Ground state of a quantum graph with one independent loop and eight Dirichlet ends

The wires are AB, AC, BE, CD, CF, EG, EH, GH, AO, BO, DO, DO, FO, FO, GO, HO of length 1. On each, the Hamiltonian is −d²/dx². At an end marked O, ψ = 0. At the vertices A to H, ψ is continuous and its outgoing slopes add up to zero. Bound the lowest level λ₁.

Bounds are rounded outwards (lower ones down, upper ones up), and the tabulated energies are rounded up. Gaps come from the printed bounds.

The total length is 16, and every point has two routes to O that share no wire, so rearrangement onto an interval gives λ₁ ≥ π²/256 ≥ 0.0385.

The torsion function w solves −w″ = 1. Its vertex values, named after the vertices, obey Σ(own − neighbour's)/ℓ = Σℓ/2, summed over a vertex's wires, of lengths ℓ:

6A − 2B − 2C = 3
−2A + 6B − 2E = 3
−2A + 6C − 2D − 2F = 3
−2C + 6D = 3
−2B + 6E − 2G − 2H = 3
−2C + 6F = 3
−2E + 6G − 2H = 3
−2E − 2G + 6H = 3

So (A, B, C, D, E, F, G, H) = (66, 72, 69, 42, 93, 42, 75, 75)/38.

wire | ℓ | w, with x from the first end | maximum | ∫w | ∫w²
AB | 1 | 33/19 + 25x/38 − x²/2 | 1.953 at x = 25/38 | 1.899 | 3.6101
AC | 1 | 33/19 + 11x/19 − x²/2 | 1.904 at x = 11/19 | 1.860 | 3.4602
BE | 1 | 36/19 + 20x/19 − x²/2 | 93/38 at E | 2.254 | 5.1091
CD | 1 | 69/38 − 4x/19 − x²/2 | 69/38 at C | 1.544 | 2.4270
CF | 1 | 69/38 − 4x/19 − x²/2 | 69/38 at C | 1.544 | 2.4270
EG | 1 | 93/38 + x/38 − x²/2 | 2.4477 at x = 1/38 | 2.294 | 5.2819
EH | 1 | 93/38 + x/38 − x²/2 | 2.4477 at x = 1/38 | 2.294 | 5.2819
GH | 1 | 75/38 + x/2 − x²/2 | 2.099 at x = 1/2 | 2.057 | 4.2327
AO | 1 | 33/19 − 47x/38 − x²/2 | 33/19 at A | 0.952 | 1.1586
BO | 1 | 36/19 − 53x/38 − x²/2 | 36/19 at B | 1.031 | 1.3629
DO | 1 | 21/19 − 23x/38 − x²/2 | 21/19 at D | 0.636 | 0.5076
DO | 1 | 21/19 − 23x/38 − x²/2 | 21/19 at D | 0.636 | 0.5076
FO | 1 | 21/19 − 23x/38 − x²/2 | 21/19 at F | 0.636 | 0.5076
FO | 1 | 21/19 − 23x/38 − x²/2 | 21/19 at F | 0.636 | 0.5076
GO | 1 | 75/38 − 28x/19 − x²/2 | 75/38 at G | 1.070 | 1.4713
HO | 1 | 75/38 − 28x/19 − x²/2 | 75/38 at H | 1.070 | 1.4713

For a positive function, the least value of −w″/w is a lower bound (Barta), so λ₁ ≥ 1/max w ≥ 0.4085. As a trial state, w gives λ₁ ≤ ∫w/∫w² ≈ 22.41/39.32, at most 0.5700.

Grounding one more vertex (ψ = 0 there) gives a lowest level of at most λ₂. The new torsion function peaks at 53/25 for A, 13/8 for B, 2.312 for C, 2.411 for D, 1.682 for E, 2.411 for F, 1.794 for G and 1.794 for H. With B grounded it has A = 1, C = 3/2, D = 1, E = 3/2, F = 1, G = 3/2, H = 3/2 and peaks on EG, on EH and on GH, so Barta gives λ₂ ≥ 0.615.

With more digits, the energy of w is 22.412/39.324 ≈ 0.569932, and its variance is 16/39.324 − 0.569932² ≈ 0.08205. Temple's bound is 0.569932 − 0.08205/(0.615 − 0.569932), which leaves nothing. Each further step solves −v″ = w and replaces w by v. The table gives its energy and variance, and Temple's bound both with λ₂ ≥ 0.615 and with λ₂ ≥ 0.865, which an exact count of levels proves.

step | upper | variance | lower, with 0.615 | with 0.865 | smaller gap/upper | time so far
1 | 0.5700 | 0.08205 | no bound | 0.2918 | 49% | <1 ms
2 | 0.54032 | 0.00480 | 0.4760 | 0.5255 | 2.7% | 2 ms
3 | 0.53225 | 0.001617 | 0.5127 | 0.5273 | 0.93% | 3 ms
4 | 0.52926 | 0.00060 | 0.5222 | 0.5274 | 0.35% | 5 ms

With the bound on λ₂ at 1.63 times the last energy, this converges slowly. On a wire of length ℓ, a solution of energy k² is fixed by its end values, which allows an exact count. The number of levels below k² is Σ⌊kℓ/π⌋ plus the number of negative Gaussian pivots of the vertex matrix with diagonal Σ cot kℓ and off-diagonals −1/sin kℓ.

Here every kℓ is below π, so only the pivots count.

k | pivots, A to H | count
0.7262 | 3.38, 2.71, 2.54, 2.49, 2.47, 2.13, 2.44, 0.0011 | 0
0.7263 | 3.38, 2.71, 2.54, 2.48, 2.46, 2.13, 2.44, −0.00030 | 1

The count alone gives 0.52736 ≤ λ₁ ≤ 0.52752. The iteration's best lower bound is sharper, so in all 0.5274 ≤ λ₁ ≤ 0.52752.